The saturation field of the Hubbard model on a two-dimensional net with triangles, 8-rings and four sites per cell

Spin-½ electrons move on an infinite two-dimensional lattice with sites A, B, C and D in each cell. Each cell's bonds, with the far end's cell offset in brackets, are of five types:
  α: B–C, C–A(0,1)
  β: B–D, A–D(1,0)
  γ: C–D, C–D(1,1)
  δ: A–B(1,0)
  ζ: A–B(1,1)
Each site has four bonds.

  H = −Σ_bonds t T_ij + Σ_sites U d_i,

with T_ij = Σ_σ (c†_iσ c_jσ + h.c.), n_i = n_i↑ + n_i↓ and d_i = n_i↑ n_i↓. Here t = 1 and U = 2. There is n = 1 electron per site. A field adds −ω times the total Sᶻ. What is the least ω = ω_c at which the state with all spins up is a ground state?

Bounds are rounded outwards (lower ones down, upper ones up), and Lanczos's values of Δ up. Percentages come from the printed bounds.

A lower bound on ω_c. The polarized state cannot hop, and is an eigenstate of H with energy 0 per site. If one flipped spin changes H by Δ, a dilute gas of them wins for ω < −Δ. Apply S⁻_A + S⁻_B − S⁻_C, summed over the cells R with phase exp(ik·R) at k = (π, 0). Lanczos's recursion from this state has the diagonal elements 0, 2, 846/425, ≈2.0058, ≈1.9862 and squared couplings 40/3, 85/6, ≈9.3893, ≈12.753. Numbers marked ≈ are rounded from exact fractions, which the later steps use. Two vectors give Δ = 1 − √(1 + 40/3) ≤ −2.7859, and further ones −3.8667, −4.2012 and −4.3849.
A larger basis has every configuration, up to translation, that H reaches in a few steps from a flip within one site. With 94 of them, the lowest Δ is about −3.966 at k = (0, 0), −4.065 at (0, π/2), −3.890 at (0, π), −3.849 at (2π/3, −2π/3), −4.259 at (π, 0), −4.024 at (π, π/2) and −3.848 at (π, π). At k = (π, 0) the proved bounds are:
steps | configurations | ω_c is at least
1 | 20 | 3.1636
2 | 46 | 3.9817
3 | 94 | 4.2593
4 | 162 | 4.4860
6 | 352 | 4.6284
9 | 778 | 4.6960
The flip can also fall apart. A hole at k = (π, 0) changes H by at most −2.7320, and a distant down electron at k = (0, 0) by at most −2.0000, so ω_c ≥ 4.732, which is better.

An upper bound. Spread the terms of one cell of H − ωSᶻ − μ Σ n_i over equivalent places in a cluster operator h, or in several (I, II, …). The whole is then a positive sum of symmetric copies of these, so if all spins up is lowest in each, it is an exact ground state. The table has the least ω for which this was proved, with each type of term's total shared equally and with the shares optimized. In equal sharing, each of several clusters counts once for every symmetric copy that it has per cell. The equivalent sites are A ~ B. Sites are named by position, so B10 is site B of cell (1,0).
row | sites | bonds | equal weights | optimized | excess over 4.732 | seconds
(a) | B00 C00 D00; A00 A01 B11 | 1α 1β 1γ; 1δ 1ζ | 7.061 | 5.399 | 14% | 0.2
(b) | A00 B10 C10 D10; A00 B11 C11 D11 | 1α 2β 1γ 1δ; 1α 1β 1γ 1ζ | 6.115 | 5.340 | 13% | 0.4
(c) | A00 A01 B11 C11 D11 | 1α 2β 1γ 1δ 1ζ | 6.550 | 5.190 | 9.7% | 0.3
(d) | A00 C00 A01 B11 C11 D11 | 2α 2β 2γ 1δ 1ζ | 5.758 | 5.139 | 8.6% | 0.9
(e) | A00 B00 C00 A01 B11 C11 D11 | 3α 2β 2γ 1δ 1ζ | 6.460 | 5.078 | 7.3% | 3
(f) | A00 C00 A01 B11 C11 D11 B12 | 2α 2β 2γ 1δ 2ζ | 6.881 | 5.071 | 7.2% | 2

Row (a), with sites numbered from 1 as listed, has bonds α 12, β 13, γ 23 in I and δ 23, ζ 13 in II. At ω = 5.4 and μ = 0.146, take
  h on I = −2 T_12 − 2 T_13 − 2 T_23 − 0.651 d_1 + 2 d_2 + 2 d_3 + 1.066 n_1 − 0.146 n_2 − 0.146 n_3 − 5.435 Sᶻ_1 − 5.4 Sᶻ_2 − 5.4 Sᶻ_3.
  h on II = −T_23 − T_13 + 0.944 d_1 + 0.945 d_2 + 2.762 d_3 − 0.2 n_1 − 0.2 n_2 − 0.958 n_3 − 1.342 Sᶻ_1 − 1.341 Sᶻ_2 − 2.682 Sᶻ_3.
All spins up has −7.3435 and −4.0405. With Sᶻ lower by ½, 1, 3/2, … the lowest levels exceed that by about 0.00007, 0.0007, 0.18, 5.40, 10.81, 16.24 on I; 0.0006, 0.0006, 0.60, 1.22, 3.52, 5.37 on II. So ω_c ≤ 5.4. The table's 5.399 has a separate certificate, not shown, with less rounded coefficients.

Row (c) has bonds α 34, β 25 35, γ 45, δ 23, ζ 13. At ω = 5.19 and μ = 0.174, take
  h = −2 T_34 − 0.235 T_25 − 1.765 T_35 − 2 T_45 − T_23 − T_13 + 0.377 d_1 + 0.473 d_2 + 3.15 d_3 + 2 d_4 + 2 d_5 − 0.029 n_1 + 0.03 n_2 − 0.349 n_3 − 0.174 n_4 − 0.174 n_5 − 1.539 Sᶻ_1 − 1.698 Sᶻ_2 − 7.143 Sᶻ_3 − 5.19 Sᶻ_4 − 5.19 Sᶻ_5.
All spins up has −11.076. The levels exceed that by about 0.0004, 0.0001, 0.31, 1.10, 1.93, 3.07, 4.69, 9.59, 15.58, 20.76. So ω_c ≤ 5.19.

Row (d) has bonds α 23 45, β 36 46, γ 26 56, δ 34, ζ 14. At ω = 5.14 and μ = 0.185, take
  h = −0.576 T_23 − 1.424 T_45 − 0.856 T_36 − 1.144 T_46 − 0.804 T_26 − 1.196 T_56 − T_34 − T_14 + 0.381 d_1 + 1.062 d_3 + 2.557 d_4 + 0.536 d_2 + 1.464 d_5 + 2 d_6 − 0.057 n_1 + 0.073 n_3 − 0.386 n_4 + 0.119 n_2 − 0.304 n_5 − 0.185 n_6 − 1.572 Sᶻ_1 − 2.918 Sᶻ_3 − 5.79 Sᶻ_4 − 1.643 Sᶻ_2 − 3.497 Sᶻ_5 − 5.14 Sᶻ_6.
All spins up has −11.02. The levels exceed that by about 0.0007, 0.0009, 0.14, 0.74, 1.38, 2.72, 4.03, 5.96, 7.85, 11.79, 16.50, 20.56. So ω_c ≤ 5.14. The table's 5.139 has a separate certificate.

Row (f) is best, and equal weights reach only 5.758. Result: 4.732 ≤ ω_c ≤ 5.071. So no larger complex can lie more than 0.339 per flip below the best of the trial states. The upper bound comes from row (f), by a separate certificate that is not shown.